Proving the ground-state spin of a tetrahedron of two-orbital ions with 11 electrons as the crystal field varies

The cluster has eight orbitals and 11 electrons, with model parameters in eV:
- ions A, C and D: orbitals a and b at ε = 0; U = 1.5, J = 0.3
- ion B: orbitals a and b at ε = 0; U = 1.5, J = 0.3
Each atom has Σ εᵢnᵢ + U Σ nᵢ↑nᵢ↓, plus Kanamori's (U − 5J/2)nᵢnⱼ − 2J Sᵢ·Sⱼ + J(c†ᵢ↑c†ᵢ↓cⱼ↓cⱼ↑ + h.c.) for each pair of its orbitals. The hopping −t Σσ (c†ᵢσ cⱼσ + h.c.) has t = 1.4 for A(a)–B(a), B(a)–C(a), C(a)–D(a), A(a)–D(a), A(a)–C(a) and B(a)–D(a); t = 0.7 for A(b)–B(b), B(b)–C(b), C(b)–D(b), A(b)–D(b), A(b)–C(b) and B(b)–D(b).

Let H(λ) be this Hamiltonian with λ eV added to the levels of A(b), B(b), C(b) and D(b). E(S) is the finite model's lowest energy with 11 electrons and total spin S. Which spin is lowest at each point of 0 ≤ λ ≤ 2?

Lower bounds are rounded down, intervals where the spin is proved are rounded inwards, and those that contain a crossing outwards. Percentages come from the printed intervals.

Values on a grid prove nothing in between, but each E is a minimum of functions linear in λ, and so is concave. It therefore lies above the chord through any two lower bounds, between their points, and below the straight line ⟨H(λ)⟩ of any one trial state, whose slope is that state's occupation of the raised orbitals. The lower bounds below come from verified Cholesky factorizations (the numbers of multiplets are 1008 for S = 1/2, 504 for S = 3/2 and 56 for S = 5/2; 2.6 s in all), and the lines from the lowest state at each point, rounded upwards.

λ | E(1/2) ≥ | line above E(1/2) | E(3/2) ≥ | line above E(3/2) | E(5/2) ≥ | line above E(5/2)
0 | 4.1135 | 4.1136 + 7.9119λ | 4.1892 | 4.1893 + 6.9641λ | 4.2866 | 4.2867 + 6.0001λ
0.1 | 4.9027 | 4.1163 + 7.8648λ | 4.8851 | 4.19 + 6.9518λ | 4.8866 | 4.2867 + 6.0001λ
0.104 | 4.9341 | 4.1166 + 7.8618λ | 4.9129 | 4.1901 + 6.9512λ | 4.9106 | 4.2867 + 6.0001λ
0.5 | 7.5503 | 4.5533 + 5.9943λ | 7.3926 | 4.3967 + 5.9921λ | 7.2866 | 4.2867 + 6.0001λ
0.7 | 8.7199 | 5.2083 + 5.0168λ | 8.5746 | 5.0608 + 5.0199λ | 8.4790 | 4.9791 + 5.0001λ
1 | 10.2212 | 5.2313 + 4.99λ | 10.0773 | 5.0733 + 5.0042λ | 9.9790 | 4.9791 + 5.0001λ
1.2 | 11.0432 | 6.2029 + 4.0337λ | 11.0268 | 6.1591 + 4.0566λ | 10.9790 | 4.9791 + 5.0001λ
1.3 | 11.4397 | 7.3696 + 3.131λ | 11.4315 | 6.1795 + 4.0401λ | 11.4790 | 4.9791 + 5.0001λ
2 | 13.5762 | 7.5322 + 3.0221λ | 14.2451 | 6.2263 + 4.0095λ | 14.9790 | 4.9791 + 5.0001λ

The lines above E(5/2) from λ = 0.5 and 0.7 meet at λ ≈ 0.6924, at a height of 8.4412. The nearest rival chord, under E(3/2), is at 8.5297 there and clears both ends too, so S = 5/2 on that whole interval. Between λ = 2 and 1.3, the chord under E(3/2) minus the line 7.5322 + 3.0221λ above E(1/2) goes from 0.6687 to −0.02943, which gives S = 1/2 from 2 down to 1.330. Between λ = 1.3 and 1.2, the chord under E(5/2) minus the line 6.1795 + 4.0401λ above E(3/2) goes from 0.04737 to −0.04862, which gives S = 3/2 from 1.3 down to 1.2507. Between λ = 1.2 and 1.3, the chord under E(3/2) minus the line 4.9791 + 5.0001λ above E(5/2) goes from 0.04758 to −0.04773, which gives S = 5/2 from 1.2 up to 1.2499. The points were chosen one at a time, each near the middle of a long stretch that was still open. Using every interval's chords and the lines from its two ends, they decide this much:

point added | proved | share of the range left open
0 and 2 | S = 1/2 on (0, 0.02) and (1.67, 2) | 83%
1 | S = 1/2 on (0, 0.03) and (1.42, 2); S = 5/2 on (0.89, 1.11) | 59%
0.5 | S = 1/2 on (0, 0.05) and (1.42, 2); S = 5/2 on (0.24, 0.66) and (0.74, 1.11) | 29%
1.2 | S = 1/2 on (0, 0.05) and (1.34, 2); S = 5/2 on (0.24, 0.66) and (0.74, 1.23) | 19%
0.1 | S = 1/2 on (0, 0.08) and (1.332, 2); S = 3/2 on (0.082, 0.101); S = 5/2 on (0.106, 0.667) and (0.735, 1.234) | 8.7%
1.3 | S = 1/2 on (0, 0.08) and (1.31, 2); S = 3/2 on (0.082, 0.101) and (1.251, 1.308); S = 5/2 on (0.106, 0.667) and (0.735, 1.249) | 4.0%
0.7 | S = 1/2 on (0, 0.0804) and (1.3095, 2); S = 3/2 on (0.0814, 0.1014) and (1.2507, 1.3081); S = 5/2 on (0.106, 1.2499) | 0.39%
0.104 | S = 1/2 on (0, 0.0804) and (1.3095, 2); S = 3/2 on (0.0814, 0.1014) and (1.2507, 1.3081); S = 5/2 on (0.1017, 1.2499) | 0.18%

The doublet and the quartet cross somewhere in 0.0804 ≤ λ ≤ 0.0814. At λ = 0.1 their lines' slopes are 7.8648 and 6.9518, so raising λ favours the quartet. The quartet and the sextet cross somewhere in 0.1014 ≤ λ ≤ 0.1017. At λ = 0.1 their lines' slopes are 6.9518 and 6.0001, so raising λ favours the sextet. The sextet and the quartet cross somewhere in 1.2499 ≤ λ ≤ 1.2507. At λ = 1.3 their lines' slopes are 5.0001 and 4.0401, so raising λ favours the quartet. The quartet and the doublet cross somewhere in 1.3081 ≤ λ ≤ 1.3095. At λ = 1.3 their lines' slopes are 4.0401 and 3.131, so raising λ favours the doublet.